The transverse-field Ising model on an open chain of 9, at Γ = 1.5

With Pauli matrices on 9 sites, H = C − Γ Σ Xᵢ and C = Σ J ZᵢZⱼ over 8 bonds:
J = 2 on 1–2, 3–4, 4–5, 5–6, 6–7, 8–9
J = 1 on 2–3, 7–8
Bound the lowest energy E₀.

Bounds are rounded outwards (lower ones down, upper ones up), and the values g(b) are rounded down before they are summed. Errors come from the printed bounds.

C is least, −14, in 2 configurations, such as {2,4,6,8} down. So −14 − 9×1.5 = −27.5 ≤ E₀ ≤ −14. Give each site half of its bonds' energy, of size at most ½Σ|J|. Xᵢ anticommutes with that, so E₀ ≥ −2×√(1.5² + 1²) − 4×√(1.5² + 1.5²) − 3×√(1.5² + 2²) ≥ −19.591.

No off-diagonal element is positive, so E₀ ≥ min Hψ/ψ over configurations, for any ψ > 0 (Barta). Take ψ = r^(C/2) with r = 0.751. If flipping site i raises C by 2bᵢ, then Hψ/ψ = Σ g(bᵢ) with g(b) = −b/2 − 1.5×0.751ᵇ, which is at least −2.478 at b = 4, −2.136 at 3, −1.847 at 2, −1.627 at 1, −1.5 at 0, −1.498 at −1, −1.66 at −2, −2.042 at −3, −2.716 at −4. The worst configuration at each value of C:
C | configurations | down spins of the worst | Hψ/ψ
−14 | 2 | {2,4,6,8} | 3g(4) + 4g(3) + 2g(2) ≥ −19.672
−12 | 4 | {1,4,6,8} | 3g(4) + 2g(3) + 2g(2) + 2g(1) ≥ −18.654
−10 | 14 | {1,3,5,7} | 3g(4) + 3g(3) + g(2) + g(−1) + g(−2) ≥ −18.847
−8 | 24 | {2,4,6} | 3g(4) + 2g(3) + g(2) + g(1) + g(−2) + g(−3) ≥ −18.882
−6 | 42 | {2,4,8} | g(4) + 3g(3) + 2g(2) + g(0) + g(−1) + g(−4) ≥ −18.294
−4 | 60 | {1,6,8} | g(4) + 2g(3) + 2g(2) + g(1) + g(0) + g(−3) + g(−4) ≥ −18.329
−2 | 70 | {1,3,8} | 3g(3) + 2g(2) + g(0) + g(−1) + 2g(−4) ≥ −18.532
0 | 80 | {2…6,8} | 2g(3) + 2g(2) + g(1) + g(0) + g(−3) + 2g(−4) ≥ −18.567
2 | 70 | {2,8} | 2g(3) + 2g(2) + 2g(−1) + 3g(−4) ≥ −19.11
4 | 60 | {1,8} | g(3) + 2g(2) + g(1) + g(−1) + g(−3) + 3g(−4) ≥ −19.145
6 | 42 | {2…8} | 2g(2) + 2g(1) + 2g(−3) + 3g(−4) ≥ −19.18
8 | 24 | {2} | g(3) + g(2) + g(−1) + g(−2) + 2g(−3) + 3g(−4) ≥ −19.373
10 | 14 | {1} | g(2) + g(1) + g(−2) + 3g(−3) + 3g(−4) ≥ −19.408
12 | 4 | {1,2} | 2g(−1) + 2g(−2) + 2g(−3) + 3g(−4) ≥ −18.548
14 | 2 | {} | 2g(−2) + 4g(−3) + 3g(−4) ≥ −19.636
So Barta's bound is E₀ ≥ −19.672.

The eigenvector certifies −18.00705 ≤ E₀ ≤ −18.00704. It has mean X ≈ 0.65, and weight ≈ 0.29 on the 2 minima of C. Optimized Barta and Rayleigh bounds, with sizes counted after symmetry, and errors from that upper end relative to the 4.00704 that it gains below −14:
  log ψ ∝ C (1 parameter): −19.661 (41%) and −17.674 (8.3%)
  a weight per bond (4 parameters): −19.528 (38%) and −17.697 (7.7%)
  + ZᵢZⱼ at distance 2 (8 parameters, 0.1 s): −18.568 (14%) and −17.922 (2.1%)
  + all ZᵢZⱼ (20 parameters, 0.1 s): −18.246 (6.0%) and −17.990 (0.43%)
  + any function of each bᵢ (20 parameters): −18.246 (6.0%) and −17.990 (0.43%)
Minimizing ⟨H⟩ subject only to ⟨O†O⟩ ≥ 0 needs no enumeration. It gives −18.421 (10%; 65 moments) with O spanned by 1 and single Paulis, −18.421 (10%; 105 moments) with bond ZZ too and −18.052 (1.1%; 472 moments, 0.1 s) with all bond strings.

The two simple lower bounds at other fields, each retuned:
Γ | anticommutation ≥ | r | Barta ≥ | E₀ ≤
0.25 | −14.20 | 0.473 | −14.26 | −14.09
1 | −16.75 | 0.682 | −16.85 | −15.65
3 | −30.56 | 0.853 | −30.59 | −29.18
10 | −91.15 | 0.9515 | −91.16 | −90.65